Do the charges −1, −1.2 and 1.2 bind at masses 1, 0.9 and 1/2?

In the 3D continuum (ħ = 1), three particles with masses 1, 0.9 and 1/2 and charges −1, −1.2 and 1.2 have
H = p₁²/2 + 5p₂²/9 + p₃² + 1.2/r₁₂ − 1.2/r₁₃ − 1.44/r₂₃.
E is the bottom of the spectrum at zero total momentum.

Final and intermediate bounds are rounded outwards (lower ones down, upper ones up), with their coefficients rounded in the safe direction. Percentages come from the printed numbers.

1. The threshold. The atom 13 has reduced mass 1/3 and energy −0.24 and the atom 23 has reduced mass 9/28 and energy −1458/4375, so binding means E < −1458/4375 ≈ −0.33326.

2. One exponential. Any state's mean energy bounds E from above. Put r₁₂ = x + y, r₁₃ = x + z, r₂₃ = y + z, with volume r₁₂r₁₃r₂₃ dx dy dz. For the weight exp(−αx − βy − γz), let Π = αβγ. In units of 1/Π³, the overlap (the integral of 1) is 2(α + β + γ)(αβ + αγ + βγ) − 4Π, and the integral of 1/r₁₂ is 2α²β² + (α + β + γ)Π. By parts, ψ = e^(−F) has ⟨p²⟩ = ⟨∇²F⟩/2. Between two exponentials with exponents a, b and a′, b′ at a particle, its p² gives (a + b)(a′ + b′) − (ab′ + a′b)(1 − cos θ), with θ the angle there, and the integral of 1 − cos θ₁ is 4α²(β + γ). Take ψ = exp(−r₁₃/2 − 13r₂₃/2).
ψ² has (α, β, γ) = (1, 13, 14), Π = 182 and overlap 2·28·209 − 4·182 = 10976. 1/r₁₂ gives 2·13² + 5096 = 5434, 1/r₁₃ gives 2·14² + 5096 = 5488 and 1/r₂₃ gives 2·182² + 5096 = 71344.
Then p₁² gives (1/2)·5488 = 2744, p₂² gives (13/2)·71344 = 463736 and p₃² gives (1/2)·5488 + (13/2)·71344 = 466480. The kinetic energy is (1/2)·2744 + (5/9)·463736 + 466480 = 6529348/9 and the net attraction is −1.2·5434 + 1.2·5488 + 1.44·71344 = 102800.16.
Multiplying the exponents by λ gives ⟨H⟩ ≤ 66.0973λ² − 9.36590λ. At λ ≈ 0.07085, E ≤ −9.36590²/(4·66.0973) ≤ −0.33178. That is 0.44% above −1458/4375.

3. Two exponentials. Take ψ = φ + χ/2, with φ = exp(−r₁₃ − 14r₂₃) and χ = exp(−10r₁₃ − 5r₂₃).
φ² has (α, β, γ) = (2, 28, 30), Π = 1680 and overlap 2·60·956 − 4·1680 = 108000. 1/r₁₂ gives 2·56² + 100800 = 107072, 1/r₁₃ gives 2·60² + 100800 = 108000 and 1/r₂₃ gives 2·840² + 100800 = 1512000.
Then p₁² gives 108000, p₂² gives 14·1512000 = 21168000 and p₃² gives 108000 + 14·1512000 = 21276000. The kinetic energy is (1/2)·108000 + (5/9)·21168000 + 21276000 = 33090000 and the net attraction is −1.2·107072 + 1.2·108000 + 1.44·1512000 = 2178393.6.
φχ has (α, β, γ) = (11, 19, 30), Π = 6270 and overlap 2·60·1109 − 4·6270 = 108000. 1/r₁₂ gives 2·209² + 376200 = 463562, 1/r₁₃ gives 2·330² + 376200 = 594000 and 1/r₂₃ gives 2·570² + 376200 = 1026000. The three 1 − cos θ give 23716, 59204 and 108000.
Then p₁² gives 10·108000 = 1080000, p₂² gives 70·108000 = 7560000 and p₃² gives 225·108000 − 145·108000 = 8640000. The kinetic energy is (1/2)·1080000 + (5/9)·7560000 + 8640000 = 13380000 and the net attraction is −1.2·463562 + 1.2·594000 + 1.44·1026000 = 1633965.6.
χ² has (α, β, γ) = (20, 10, 30), Π = 6000 and overlap 2·60·1100 − 4·6000 = 108000. 1/r₁₂ gives 2·200² + 360000 = 440000, 1/r₁₃ gives 2·600² + 360000 = 1080000 and 1/r₂₃ gives 2·300² + 360000 = 540000.
Then p₁² gives 10·1080000 = 10800000, p₂² gives 5·540000 = 2700000 and p₃² gives 10·1080000 + 5·540000 = 13500000. The kinetic energy is (1/2)·10800000 + (5/9)·2700000 + 13500000 = 20400000 and the net attraction is −1.2·440000 + 1.2·1080000 + 1.44·540000 = 1545600.
Relative to φ², the other two have the weights (56/209)³ ≈ 0.01923646 and (1/4)·(7/25)³ = 0.005488. The sums are about 110670 for the norm, 33459300 for the kinetic energy and 2218310 for the attraction.
Multiplying the exponents by λ gives ⟨H⟩ ≤ 302.334λ² − 20.0443λ. At λ ≈ 0.03315, E ≤ −20.0443²/(4·302.334) ≤ −0.33222.

Result: E ≤ −1458/4375, the threshold itself. The trial states reach only −0.33222, so they fail to prove binding. A large basis reaches −0.33420 (uncertified).

Second case. Three particles with masses 1, 0.9 and 1/2 and charges −1, −1 and 3/2 have
H = p₁²/2 + 5p₂²/9 + p₃² + 1/r₁₂ − 3/(2r₁₃) − 3/(2r₂₃).

1. The threshold. The atom 13 has reduced mass 1/3 and energy −3/8 and the atom 23 has reduced mass 9/28 and energy −81/224, so binding means E < −3/8. Far away, particle 2 feels −1/(2r), which guarantees some binding but not how much.

2. One exponential. Take ψ = exp(−r₁₂/2 − 4r₁₃ − 7r₂₃/2).
ψ² has (α, β, γ) = (9, 8, 15), Π = 1080 and overlap 2·32·327 − 4·1080 = 16608. 1/r₁₂ gives 2·72² + 34560 = 44928, 1/r₁₃ gives 2·135² + 34560 = 71010 and 1/r₂₃ gives 2·120² + 34560 = 63360.
Then p₁² gives (1/2)·44928 + 4·71010 = 306504, p₂² gives (1/2)·44928 + (7/2)·63360 = 244224 and p₃² gives 4·71010 + (7/2)·63360 = 505800. The kinetic energy is (1/2)·306504 + (5/9)·244224 + 505800 = 794732 and the net attraction is −44928 + (3/2)·71010 + (3/2)·63360 = 156627.
Multiplying the exponents by λ gives ⟨H⟩ ≤ 47.8524λ² − 9.43081λ. At λ ≈ 0.09854, E ≤ −9.43081²/(4·47.8524) ≤ −0.46465. That is 23.9% below −3/8.

3. Two exponentials. Take ψ = φ + 0.8χ, with φ = exp(−r₁₂ − 8r₁₃ − 3r₂₃) and χ = exp(−r₁₂ − 3r₁₃ − 8r₂₃).
φ² has (α, β, γ) = (18, 8, 22), Π = 3168 and overlap 2·48·716 − 4·3168 = 56064. 1/r₁₂ gives 2·144² + 152064 = 193536, 1/r₁₃ gives 2·396² + 152064 = 465696 and 1/r₂₃ gives 2·176² + 152064 = 214016.
Then p₁² gives 193536 + 8·465696 = 3919104, p₂² gives 193536 + 3·214016 = 835584 and p₃² gives 8·465696 + 3·214016 = 4367616. The kinetic energy is (1/2)·3919104 + (5/9)·835584 + 4367616 = 20374144/3 and the net attraction is −193536 + (3/2)·465696 + (3/2)·214016 = 826032.
φχ has (α, β, γ) = (13, 13, 22), Π = 3718 and overlap 2·48·741 − 4·3718 = 56264. 1/r₁₂ gives 2·169² + 178464 = 235586, 1/r₁₃ gives 2·286² + 178464 = 342056 and 1/r₂₃ gives 2·286² + 178464 = 342056. The three 1 − cos θ give 23660, 23660 and 50336.
Then p₁² gives 36·56264 − 11·23660 = 1765244, p₂² gives 36·56264 − 11·23660 = 1765244 and p₃² gives 121·56264 − 73·50336 = 3133416. The kinetic energy is (1/2)·1765244 + (5/9)·1765244 + 3133416 = 44970562/9 and the net attraction is −235586 + (3/2)·342056 + (3/2)·342056 = 790582.
χ² has (α, β, γ) = (8, 18, 22), Π = 3168 and overlap 2·48·716 − 4·3168 = 56064. 1/r₁₂ gives 2·144² + 152064 = 193536, 1/r₁₃ gives 2·176² + 152064 = 214016 and 1/r₂₃ gives 2·396² + 152064 = 465696.
Then p₁² gives 193536 + 3·214016 = 835584, p₂² gives 193536 + 8·465696 = 3919104 and p₃² gives 3·214016 + 8·465696 = 4367616. The kinetic energy is (1/2)·835584 + (5/9)·3919104 + 4367616 = 6962688 and the net attraction is −193536 + (3/2)·214016 + (3/2)·465696 = 826032.
Relative to φ², the other two have the weights 1.6·(144/169)³ ≈ 0.9897998 and 0.64·1³ = 0.64. The sums are about 147635 for the norm, 16193300 for the kinetic energy and 2137210 for the attraction.
Multiplying the exponents by λ gives ⟨H⟩ ≤ 109.685λ² − 14.4763λ. At λ ≈ 0.06599, E ≤ −14.4763²/(4·109.685) ≤ −0.47764.

Result: E ≤ −0.47764. The system is bound by at least 0.47764 − 3/8 = 0.10264, or about 27.4% of the atom's binding energy. A large basis gives −0.49019 (uncertified), so the proof finds about 89% of the binding.
Step 3's state has ⟨1/r₁₂⟩ ≤ 0.247, ⟨1/r₁₃⟩ ≈ 0.421 and ⟨1/r₂₃⟩ ≈ 0.380. So it stays below −3/8 while the coefficient of 1/r₁₂ is under 1 + 0.10264/0.247 ≥ 1.41.